A one-dimensional cluster A₃B₂ with contact forces

The real line holds three bosons A of mass 5 and two bosons B of mass 1. H = Σpᵢ²/2mᵢ + Σgᵢⱼδ(xᵢ − xⱼ) over ten pairs (ħ = 1), where g(AA) = −3, g(AB) = −1 and g(BB) = 1. Is A₃B₂ stable, and where is the bottom E of its spectrum?

Decimal bounds, including those on the margin of stability, are rounded outwards (lower ones down, upper ones up). Percentages come from the printed bounds.

A pair of reduced mass μ has the cusp exp(−κ|x|), with κ = −μg: κ(AA) = 3 × 5/2 = 15/2, κ(AB) = 1 × 5/6 = 5/6 and κ(BB) = −1 × 1/2 = −1/2. So A₂ is bound at −½ × 15/2 × 3 = −45/4 and AB is bound at −½ × 5/6 × 1 = −5/12.

Hall–Post: the internal kinetic energy is the sum of the pairs' relative ones with weights (mᵢ + mⱼ)/17, and each weight divides that pair's energy. Dropping the BB repulsion leaves E ≥ −3 × (45/4)/(10/17) − 6 × (5/12)/(6/17) = −1547/24 ≥ −64.4584.

Barta: E is at least the least Hψ/ψ of any positive ψ. The product ψ of the ten cusps cancels every δ, and decays in each gap at the rate a = Σκ of the pairs spanning it. With vᵢ = −∂ᵢ ln ψ/mᵢ, the six orderings up to reflection have
ordering | a | v | Hψ/ψ = −Σ½mv² | probability, rounded to sum to 1
AAABB | 50/3, 55/3, 5, 2 | −10/3, −1/3, 8/3, 3, 2 | −250/9 − 5/18 − 160/9 − 9/2 − 2 = −157/3 | 0.3347
AABAB | 50/3, 55/3, 17, 2 | −10/3, −1/3, 4/3, 3, 2 | −250/9 − 5/18 − 8/9 − 45/2 − 2 = −481/9 | 0.0985
AABBA | 50/3, 55/3, 17, 50/3 | −10/3, −1/3, 4/3, 1/3, 10/3 | −250/9 − 5/18 − 8/9 − 1/18 − 250/9 = −511/9 | 0.0118
ABAAB | 50/3, 17, 17, 2 | −10/3, −1/3, 0, 3, 2 | −250/9 − 1/18 − 45/2 − 2 = −157/3 | 0.1062
ABABA | 50/3, 17, 17, 50/3 | −10/3, −1/3, 0, 1/3, 10/3 | −250/9 − 1/18 − 1/18 − 250/9 = −167/3 | 0.0064
BAAAB | 2, 17, 17, 2 | −2, −3, 0, 3, 2 | −2 − 45/2 − 45/2 − 2 = −49 | 0.4424
The least value, in AABBA, proves E ≥ −511/9 ≥ −56.7778. The probabilities go as 1/Πa, halved for ABABA and BAAAB with no separate mirror image, and averaging with their unrounded values gives E ≤ −51.0417.

The v need not be a gradient. Squaring ∂ᵢ + mᵢvᵢ proves E ≥ −max Σ½mv² whenever the separation speeds of two neighbours, before and after their exchange, add up to at least −2g: 6 for AA, 2 for AB and −2 for BB. The optimum rounds to this, with v reversed and negated in mirror images.
ordering | v | Σ½mv²
AAABB | −3.3, −0.3, 2.7, 2.79, 1.79 | 51.1691
AABAB | −3.28, −0.28, 1.01, 2.92, 2.15 | 51.2293
AABBA | −3.22, −0.22, 1.34, 0.34, 3.11 | 51.17785
ABAAB | −3.25, −0.74, −0.03, 2.97, 2.21 | 51.1766
ABABA | −3.2, −0.44, 0, 0.44, 3.2 | 51.3936
BAAAB | −2.49, −3, 0, 3, 2.49 | 51.2001
In AAABB, for instance, AA has 2 × 3 = 6, AB has 0.09 + 1.91 = 2 with AABAB and BB has 2 × (−1) = −2. Hence E ≥ −51.3936.

For an upper bound, let the rate in a gap depend freely on the two groups that it separates: a = 16.5 for A–A₂B₂, 2.2 for B–A₃B, 18.2 for A₂–AB₂, 17.2 for AB–A₂B and 5 for B₂–A₃.
ordering | probability, rounded to sum to 1 | v | Σ½mv² | contacts Σga
AAABB | 0.3557 | −3.3, −0.34, 2.64, 2.8, 2.2 | 51.28 | −49.5 − 54.6 − 5 + 2.2 = −106.9
AABAB | 0.1034 | −3.3, −0.34, 1, 3, 2.2 | 52.93 | −49.5 − 18.2 − 17.2 − 2.2 = −87.1
AABBA | 0.0138 | −3.3, −0.34, 1, 0.7, 3.3 | 55.48 | −49.5 − 18.2 + 17.2 − 16.5 = −67
ABAAB | 0.1094 | −3.3, −0.7, 0, 3, 2.2 | 52.39 | −16.5 − 17.2 − 51.6 − 2.2 = −87.5
ABABA | 0.0073 | −3.3, −0.7, 0, 0.7, 3.3 | 54.94 | −16.5 − 17.2 − 17.2 − 16.5 = −67.4
BAAAB | 0.4104 | −2.2, −3, 0, 3, 2.2 | 49.84 | −2.2 − 51.6 − 51.6 − 2.2 = −107.6
The unrounded entries give E ≤ −51.1129, and sums of 3, 8 and 24 such functions, with identical particles told apart and then symmetrized, give −51.1225, −51.1377 and −51.1414 (3.0 s).

Against E ≤ −51.1414, relative gaps are 26% for Hall–Post, 11% for Barta and 0.094% for the unrounded v, whose bound is −51.1896 (10 ms). Dropping the BB repulsion lowers that to −52.302. Uncertified, the optimum's multipliers (and the trial state) give probability 0.366 (0.392) to BAAAB, 0.392 (0.370) to AAABB and 0.112 (0.111) to ABAAB, the trial state's three likeliest orderings, while ⟨δ⟩ is 10.09 (10.09) for AA, 2.08 (2.08) for AB and 0.94 (1.01) for BB.

The same bound on the fragments gives thresholds of at least −48.6460 for B + A₃B, −45 for B₂ + A₃, at least −13.8484 for A + A₂B₂, at least −13.2988 for AB + A₂B and at least −11.8656 for A₂ + AB₂. So A₃B₂ is stable, by at least 2.4954, or about 4.9% of |E|.